Critical couplings of the tail 1/r⁵ with interior 1 in four dimensions, from Birman–Schwinger traces

In the continuum in four dimensions, H = −∇² − g v(r) (ħ = 1, mass ½), with v(r) = 1 for r < 1 and v(r) = 1/r⁵ beyond. Bound states with ℓ = 0 appear at couplings g₁ < g₂ < …. Bound the first two from the sums Tₙ = Σⱼ gⱼ⁻ⁿ, then repeat for ℓ = 1 and for ℓ = 2.

Bounds are rounded outwards (lower ones down, upper ones up). Percentages come from the printed numbers.

At zero energy and r < 1 the radial function is f, with f″ + 3f′/r = −g v f and f(0) = 1, and for r > 1 the decaying radial function is h/r², with h″ − h′/r = −g v h and h(∞) = 1. They match when the Jost function D(g) = f h + (f′h − f h′)/2, at r = 1, vanishes. In f = Σ(−g)ⁿfₙ and h = Σ(−g)ⁿhₙ, each order multiplies by v and then turns r^p into r^(p+2)/((p + 2)(p + 4)) inside, and r^(−p) into r^(2−p)/((p − 2)p) outside. With D = Σ(−g)ⁿdₙ:

f₁ = r²/8 and h₁ = 1/(15r³), so at r = 1, f₁ = 1/8, f₁′ = 1/4, h₁′ = −1/5
d₁ = 1/4 + 1/6 = 5/12 ≈ 0.4166667
f₂ = r⁴/192 and h₂ = 1/(720r⁶), so at r = 1, f₂ = 1/192, f₂′ = 1/48, h₂′ = −1/120
d₂ = 1/64 + 7/240 + 1/180 = 29/576 ≈ 0.05034722
f₃ = r⁶/9216 and h₃ = 1/(71280r⁹), so at r = 1, f₃ = 1/9216, f₃′ = 1/1536, h₃′ = −1/7920
d₃ = 1/2304 + 1/640 + 1/1152 + 1/12960 = 61/20736 ≈ 0.002941744
d₄ = 4465/43794432, d₅ ≈ 2.344797×10⁻⁶, d₆ ≈ 3.844437×10⁻⁸

Decimals are shown rounded, and later steps use unrounded values. D is the determinant Π(1 − g/gⱼ) of a positive kernel, so T₁ = d₁, T₂ = d₁T₁ − 2d₂, and so on by Newton's identities:

T₂ = 25/144 − 29/288 = 7/96 ≈ 0.072916667
T₃ = 35/1152 − 145/6912 + 61/6912 = 7/384 ≈ 0.018229167
T₄ = 35/4608 − 203/55296 + 305/248832 − 4465/10948608 = 641/135168 ≈ 0.0047422467
T₅ ≈ 0.0012418937, T₆ ≈ 0.00032563451

Positivity means Tₙ^(−1/n) < g₁ < Tₙ₋₁/Tₙ. By Bonferroni's inequalities, the first zero of D cut off at order n is a lower bound for odd n and an upper one for even n. A validated node count gives 3.8125666 < g₁ < 3.8125667, and brackets give each printed bound's relative error, from the middle of that interval.

n | Tₙ^(−1/n) | Tₙ₋₁/Tₙ | zero at order n
1 | 2.40 (37%) | none | 2.40 (37%)
2 | 3.70 (3.0%) | 5.72 (50%) | none
3 | 3.799 (0.36%) | 4.00 (4.9%) | 3.69 (3.2%)
4 | 3.8106 (0.052%) | 3.844 (0.82%) | 3.826 (0.35%)
5 | 3.81226 (0.0080%) | 3.8186 (0.16%) | 3.81176 (0.021%)
6 | 3.812515 (0.0014%) | 3.8138 (0.032%) | 3.812605 (0.0010%)

Four traces also define a 2×2 Ritz problem, (T₁ − gT₂)(T₃ − gT₄) = (T₂ − gT₃)², or g² − (8392/175)g + 4224/25 = 0. Its roots G₁ ≈ 3.8291 and G₂ ≈ 44.125 give g₁ ≤ 3.830, 1.8 times closer than T₃/T₄, and g₂ ≤ 44.2. Taking G₂⁻⁴ ≈ 2.64×10⁻⁷ out of T₄ raises that trace's bound from 3.810693 to g₁ ≥ 3.810746, which removes 2.8% of its error. Taking G₁⁻² ≈ 0.068203 out of T₂ gives g₂ ≥ 14.5, which is 21% below the node count's g₂ ≈ 18.376.

For ℓ = 1, the divisors are (p + 2)(p + 6) and (p − 2)(p + 2), and D = f h + (f′h − f h′)/4:
f₁ = r²/12 and h₁ = 1/(21r³), so at r = 1, f₁ = 1/12, f₁′ = 1/6, h₁′ = −1/7
d₁ = 1/8 + 1/12 = 5/24 ≈ 0.2083333
f₂ = r⁴/384 and h₂ = 1/(1260r⁶), so at r = 1, f₂ = 1/384, f₂′ = 1/96, h₂′ = −1/210
d₂ = 1/192 + 1/112 + 1/504 = 65/4032 ≈ 0.01612103
f₃ = r⁶/23040 and h₃ = 1/(147420r⁹), so at r = 1, f₃ = 1/23040, f₃′ = 1/3840, h₃′ = −1/16380
d₃ = 1/9216 + 11/32256 + 1/5040 + 1/45360 = 389/580608 ≈ 0.0006699873
d₄ = 6365/362299392
T₂ = 25/576 − 65/2016 = 5/448 ≈ 0.01116071
T₃ = 25/10752 − 325/96768 + 389/193536 = 1/1024 = 0.0009765625
T₄ = 5/24576 − 325/1806336 + 1945/13934592 − 6365/90574848 = 545/5870592 ≈ 0.00009283561
Then g² − (1065680/10407)g + 3319680/3469 = 0, so 10.187 ≤ g₁ ≤ 10.41 and, from T₂, 22.8 ≤ g₂ ≤ 92.0.

For ℓ = 2, the divisors are (p + 2)(p + 8) and (p − 2)(p + 4), and D = f h + (f′h − f h′)/6:
f₁ = r²/16 and h₁ = 1/(27r³), so at r = 1, f₁ = 1/16, f₁′ = 1/8, h₁′ = −1/9
d₁ = 1/12 + 1/18 = 5/36 ≈ 0.1388889
f₂ = r⁴/640 and h₂ = 1/(1944r⁶), so at r = 1, f₂ = 1/640, f₂′ = 1/160, h₂′ = −1/324
d₂ = 1/384 + 11/2592 + 1/972 = 245/31104 ≈ 0.007876800
f₃ = r⁶/46080 and h₃ = 1/(262440r⁹), so at r = 1, f₃ = 1/46080, f₃′ = 1/7680, h₃′ = −1/29160
d₃ = 1/23040 + 13/103680 + 7/93312 + 1/104976 = 851/3359232 ≈ 0.0002533317
d₄ = 5159/967458816
T₂ = 25/1296 − 245/15552 = 55/15552 ≈ 0.003536523
T₃ = 275/559872 − 1225/1119744 + 851/1119744 = 11/69984 ≈ 0.0001571788
T₄ = 55/2519424 − 13475/483729408 + 4255/120932352 − 5159/241864704 = 3787/483729408 ≈ 7.828757×10⁻⁶
Then g² − (3998160/22429)g + 6376320/2039 = 0, so 18.90 ≤ g₁ ≤ 19.73 and, from T₃, 33.3 ≤ g₂ ≤ 159.

In these two cases node counts give g₁ ≈ 10.219 and 19.047, and g₂ ≈ 31.534 and 47.367, so g₂/g₁ goes from 4.82 to 3.09 and 2.49. Bargmann's 1/T₁ now falls short of g₁ by 53% and 62%, and T₂^(−1/2) by 7.4% and 12%. These intervals don't order the second ℓ = 0 level and the first ℓ = 2 level, which the node count puts at g ≈ 18.376 and 19.047.